Is there a complete gap above band 4 of a tetragonal lattice with space group P4/ncc?

An atom in the infinite continuum has H = −∇² + V with

V = 2.5 (sin x sin 2z + sin y sin 2z) + 3 (sin 2x cos y sin z − cos x sin 2y sin z).

The coordinates are the phases bᵢ·r of the cell's reciprocal basis, so ∇² = ∂x² + ∂y² + 0.75∂z², with energies in units of ħ²b₁²/2m. Reciprocal vectors G = (h, j, l) have integer entries, and |G|² = h² + j² + 0.75l². Bound Δ = min E₅(k) − max E₄(k), over the whole Brillouin zone of the primitive cell.

Bounds are rounded outwards (lower ones down, upper ones up), and squared distances are rounded up. Percentages and bounds on Δ come from the printed numbers, unless marked “before rounding” or “by slope”.

Term by term V ≥ −(2.5×2 + 3×2) = −11, and subdividing the cell proves V ≥ v = −5.01. Treated as separate oscillators (uncertified), the wells give Δ ≈ 1.0.

well at (in units of π) | per primitive cell | V | curvatures κ | quanta √(2κ) | lowest level
(1/2, 1/2, 3/4) | 4 | −5.00 | 2.50, 2.50, 15.0 | 2.24, 2.24, 5.48 | −0.02
(0.20, 1.20, 1/2) | 8 | −4.62 | 0.577, 12.1, 13.9 | 1.07, 4.92, 5.27 | 1.01

Symmetry and time reversal leave 1/16 of the zone, a polyhedron with corners Γ = (0, 0, 0), Z = (0, 0, 1/2), X = (1/2, 0, 0), R = (1/2, 0, 1/2), M = (1/2, 1/2, 0) and A = (1/2, 1/2, 1/2), where |k|² ≤ 11/16. Plane waves up to a cutoff give upper bounds. On the rest H(k) ≥ d(G) = (|G| − |k|max)² − 5.01. If every d exceeds 0.1, subtracting Σ V|G⟩⟨G|V/(d − 0.1) over them (Schur) gives a lower matrix, whose levels below 0.1 are lower bounds at every k. Where a coarse search puts the edges, the two matrices give:

G² up to | waves | least d | E₄ at Γ | E₅ at M
3 | 29 | (√4 − 0.829)² − 5.01 ≈ −3.6 | ≤ 0.001, no lower bound | ≤ 0.292, no lower bound
5.75 | 81 | (√6.75 − 0.829)² − 5.01 ≈ −1.9 | ≤ −0.325, no lower bound | ≤ −0.074, no lower bound
9.75 | 147 | (√10 − 0.829)² − 5.01 ≈ 0.4 | [−2.685, −0.599] | [−1.909, −0.306]
14.75 | 277 | (√15.75 − 0.829)² − 5.01 ≈ 4.8 | [−0.740, −0.706] | [−0.416, −0.358]
20 | 455 | (√20.75 − 0.829)² − 5.01 ≈ 8.9 | [−0.7198, −0.7157] | [−0.3848, −0.3759]

With 455 waves, the symmetry points and corners show that Δ ≤ −0.375 + 0.72 = 0.345:

k | levels for V = 0 | lower bands, roughly | E₄ | E₅
Γ | 0, 3/4 (×2), 1 (×4) | −1.13, −0.89, −0.79 | [−0.720, −0.715] | [−0.117, −0.110]
Z | 3/16 (×2), 19/16 (×8) | −1.04, −1.04, −0.72 | [−0.730, −0.722] | [−0.022, −0.014]
X | 1/4 (×2), 1 (×4) | −0.96, −0.96, −0.83 | [−0.837, −0.825] | [−0.044, −0.035]
R | 7/16 (×4), 23/16 (×8) | −0.90, −0.90, −0.90 | [−0.905, −0.892] | [−0.011, 0.001]
M | 1/2 (×4), 5/4 (×8) | −0.91, −0.91, −0.81 | [−0.819, −0.805] | [−0.385, −0.375]
A | 11/16 (×8) | −0.86, −0.86, −0.86 | [−0.868, −0.853] | [−0.258, −0.245]

In between, use that H(k) − |k|² is affine in k. Cut the domain into eight cells and freeze the four lowest states of each centre. Their top Ritz value is at least E₄ and convex in k, so the corners prove E₄ ≤ −0.541:

corners (worst 6 cells) | top Ritz value there
Γ, X, M, (1/4, 1/4, 1/4) | −0.541, −0.737, −0.645, −0.745
Γ, Z, R, (1/4, 1/4, 1/4) | −0.577, −0.607, −0.676, −0.745
Γ, X, (1/4, 0, 1/4), (1/4, 1/4, 1/4) | −0.582, −0.717, −0.757, −0.728
(1/4, 1/4, 1/4), Z, R, (1/4, 1/4, 1/2) | −0.741, −0.593, −0.769, −0.774
(1/4, 1/4, 1/4), X, M, A | −0.753, −0.685, −0.709, −0.723
(1/4, 1/4, 1/4), X, R, A | −0.722, −0.688, −0.816, −0.712

For E₅, cut the domain afresh, and in each cell add to the lower matrix a large multiple of the projector on the centre's four lowest states. That has rank four, so the least eigenvalue μ is still at most E₅. For any point c, μ − |k − c|² is concave in k, so its least value at the corners bounds the whole cell. With rounded entries this gives E₅ ≥ −0.463:

corners (worst 6 cells) | μ there | c | squared distance to c | least difference
(1/4, 1/4, 0), (1/2, 1/4, 0), M, (1/4, 1/4, 1/4) | −0.299, −0.307, −0.463, −0.268 | M | 0.125, 0.063, 0, 0.172 | −0.463
(1/4, 1/4, 1/4), X, M, A | −0.282, −0.106, −0.442, −0.321 | (0.5, 0.5, 0.09) | 0.145, 0.257, 0.007, 0.127 | −0.449
(1/4, 1/4, 1/4), Z, R, A | −0.277, −0.160, −0.073, −0.386 | (0.36, 0.36, 0.5) | 0.072, 0.260, 0.150, 0.040 | −0.426
(1/4, 1/4, 1/4), X, R, A | −0.317, −0.062, −0.038, −0.358 | (0.4, 0.4, 0.4) | 0.062, 0.290, 0.178, 0.028 | −0.386
(1/4, 1/4, 0), X, (1/2, 1/4, 0), (1/4, 1/4, 1/4) | −0.331, −0.076, −0.284, −0.301 | (0.28, 0.25, 0.04) | 0.003, 0.113, 0.050, 0.034 | −0.335
Γ, X, R, (1/4, 1/4, 1/4) | −0.253, −0.074, −0.071, −0.317 | (0.17, 0.17, 0.17) | 0.080, 0.160, 0.220, 0.018 | −0.335

Conversely, E₄ ≥ −0.7198 at Γ and E₅ ≤ −0.3759 at M, so Δ ≤ 0.3439. The slack is the distance to that, as a share of its size. Now bisect the worst cell repeatedly, each half keeping its parent's bound if that is better. Here the corner values and distances aren't rounded. For comparison, the last column uses only that √(E + 5.01) has slope at most 1 in k, with at least as many cells.

cells | max E₄ ≤ | min E₅ ≥ | Δ ≥ | slack | time | Δ ≥, by slope
3 + 3 | −0.475 | −0.534 | −0.059 | 117% | 0.5 s | −3.440
8 + 8 | −0.541 | −0.463 | 0.078 | 77% | 1.8 s | −2.504
40 + 40 | −0.688 | −0.388 | 0.300 | 13% | 8.3 s | −1.284
200 + 40 | −0.714 | −0.388 | 0.326 | 5.2% | 15 s | −0.482

So 0.326 ≤ Δ ≤ 0.3439, and the gap is complete. Before rounding, the cutoff's uncertainty in the two levels behind the upper bound makes up 77% of this interval. The cells that could still hold the edges are too spread out to locate them. The oscillator estimate is about 2.9 to 3.1 times the gap.

The same proof at other depths gives:

V scaled by | max E₄ | min E₅ | Δ
0.25 | [0.968, 0.969] | [0.579, 0.599] | [−0.390, −0.369]
0.5 | [0.486, 0.490] | [0.320, 0.328] | [−0.170, −0.158]
0.75 | [−0.082, −0.078] | [−0.005, −0.001] | [0.073, 0.081]
1 | [−0.7198, −0.714] | [−0.388, −0.3759] | [0.326, 0.3439]

The gap opens between 0.5 and 0.75 times this depth.